Certified bond orders and spin densities of a seven-site cluster with 11 bonds in the attractive Hubbard model

The seven sites have one orbital each, and the 11 bonds are 1–2–3–4–5, 6–7, 1–3, 1–5, 1–6, 1–7, 4–6 and 4–7. The Hamiltonian is H = −t Σ hᵢⱼ + Σ εᵢnᵢ + U Σ nᵢ↑nᵢ↓, where hᵢⱼ = Σσ (c†ᵢσ cⱼσ + h.c.) hops along a bond. Here t = −1 and U = −2, so energies are in units of |t|. The site energy εᵢ is −1 on site 2, and 0 elsewhere.

Consider the lowest state of this finite lattice model with five electrons and total spin S = Sᶻ = 1/2, or the equal mixture if there are several. We bound its expectation values of 12 local operators X, such as h₁₃, Sᶻ₆, n₅↑n₅↓ and S₂·S₃. A bond's order is ⟨hᵢⱼ⟩/2.

Bounds are rounded outwards (lower ones down, upper ones up, after a tiny safety margin that can shift even round values). Ratios and percentages come from the printed numbers.

The one-electron levels are −2.641, −1.821, −1, 0, 0.287, 0.881 and 3.294, so five free electrons leave an open shell, with one in the orbital at −1. Site by site, the frontier orbital is (0, 0, 0, 0, 0, 0.71, −0.71) at −1. A Lanczos vector of spin 1/2 over 735 determinants shows that the lowest doublet has ⟨H⟩ ≤ −12.1354, against −11.9525 for the best determinant found, a correlation energy of 0.1829. So that doublet's ⟨X⟩ lies between the least and greatest values over all moments that obey its ceiling on ⟨H⟩, make ⟨A†B⟩ a positive semidefinite matrix, and have ⟨A†Z⟩ = 0 for Z = Σnᵢ − 5 and the total Sᶻ − 1/2 and S⁺. They are also invariant under the symmetry (6↔7). A and B run over 1, cᵢσ, nᵢ, nᵢ↑nᵢ↓, cᵢ↑cᵢ↓ and the spins Sᵢ and the families below, together with adjoints, spin-rotated images and i ↔ j.

level | added | moments | ⟨H⟩ ≥ | room under the ceiling | room/correlation energy | seconds for all X
1 | nᵢ↓cᵢ↑ on the 7 sites | 317 | −12.3452 | 0.2098 | 115% | 2.4
2 | c†ⱼ↓cᵢ↑cᵢ↓ on the 11 bonds | 823 | −12.2440 | 0.1086 | 59% | 13
3 | nᵢcⱼ↑ on the 11 bonds | 1565 | −12.1541 | 0.0187 | 10% | 64
4 | stationarity conditions, ⟨[H, A†B]⟩ = 0, true of any eigenstate, for A and B of the form cᵢ↑ or nᵢ↓cᵢ↑ | 1655 | −12.1538 | 0.0184 | 10% | 67

Each end of each interval on ⟨X⟩ has its own verified certificate.

X | free electrons | level 1 | level 2 | level 3 | level 4 | symmetry-averaged trial state
h₁₂ | −1.105 | [−1.44, −0.39] | [−1.31, −0.55] | [−1.102, −0.785] | [−0.993, −0.886] | −0.938
h₁₃ | −0.320 | [−0.99, 0.04] | [−0.83, −0.10] | [−0.633, −0.331] | [−0.537, −0.436] | −0.488
h₁₅ | −0.883 | [−1.20, −0.22] | [−1.08, −0.41] | [−0.889, −0.624] | [−0.799, −0.709] | −0.755
h₁₆ | −0.639 | [−0.93, −0.30] | [−0.84, −0.41] | [−0.727, −0.552] | [−0.667, −0.609] | −0.641
h₂₃ | −1.294 | [−1.56, −0.47] | [−1.46, −0.65] | [−1.252, −0.920] | [−1.135, −1.029] | −1.095
h₁₃ − h₂₃ | 0.974 | [−0.27, 1.38] | [0.01, 1.19] | [0.361, 0.854] | [0.529, 0.668] | 0.607
Sᶻ₂ | 0.000 | [−0.11, 0.21] | [−0.077, 0.115] | [−0.0311, 0.0397] | [−0.0048, 0.0172] | 0.0029
Sᶻ₆ | 0.250 | [0.02, 0.27] | [0.107, 0.260] | [0.2002, 0.2428] | [0.2065, 0.2318] | 0.2258
n₂↑n₂↓ | 0.513 | [0.30, 0.88] | [0.46, 0.84] | [0.612, 0.757] | [0.656, 0.710] | 0.692
n₅↑n₅↓ | 0.024 | [−0.01, 0.24] | [−0.001, 0.148] | [0.009, 0.062] | [0.011, 0.057] | 0.028
S₂·S₃ | −0.157 | [−0.31, 0.31] | [−0.28, 0.28] | [−0.240, 0.240] | [−0.217, 0.179] | −0.093
S₆·S₇ | 0.052 | [−0.17, 0.22] | [−0.13, 0.20] | [−0.066, 0.118] | [−0.056, 0.113] | 0.037

Level 2 proves that ⟨h₁₃⟩ > ⟨h₂₃⟩. No level proves that the interaction raises ⟨S₂·S₃⟩, as in the trial state. Subtracting level 4's intervals of h₁₃ and h₂₃ would give [0.492, 0.699], 1.49 times as wide as bounding the difference itself. Stationarity narrows the intervals by 8% for S₆·S₇ up to 72% for h₁₃ − h₂₃.

A worse trial state raises the ceiling. At level 3 the interval for h₂₃ then grows like this:

ceiling raised by | room | interval | width/√room
0 | 0.0187 | [−1.252, −0.920] | 2.4
0.02 | 0.0387 | [−1.319, −0.842] | 2.4
0.06 | 0.0787 | [−1.408, −0.730] | 2.4
0.3 | 0.3187 | [−1.667, −0.332] | 2.4

From the first row to the third, the width goes as the room to the power 0.50, near the ½ expected if the least energy at fixed ⟨X⟩ is quadratic in ⟨X⟩.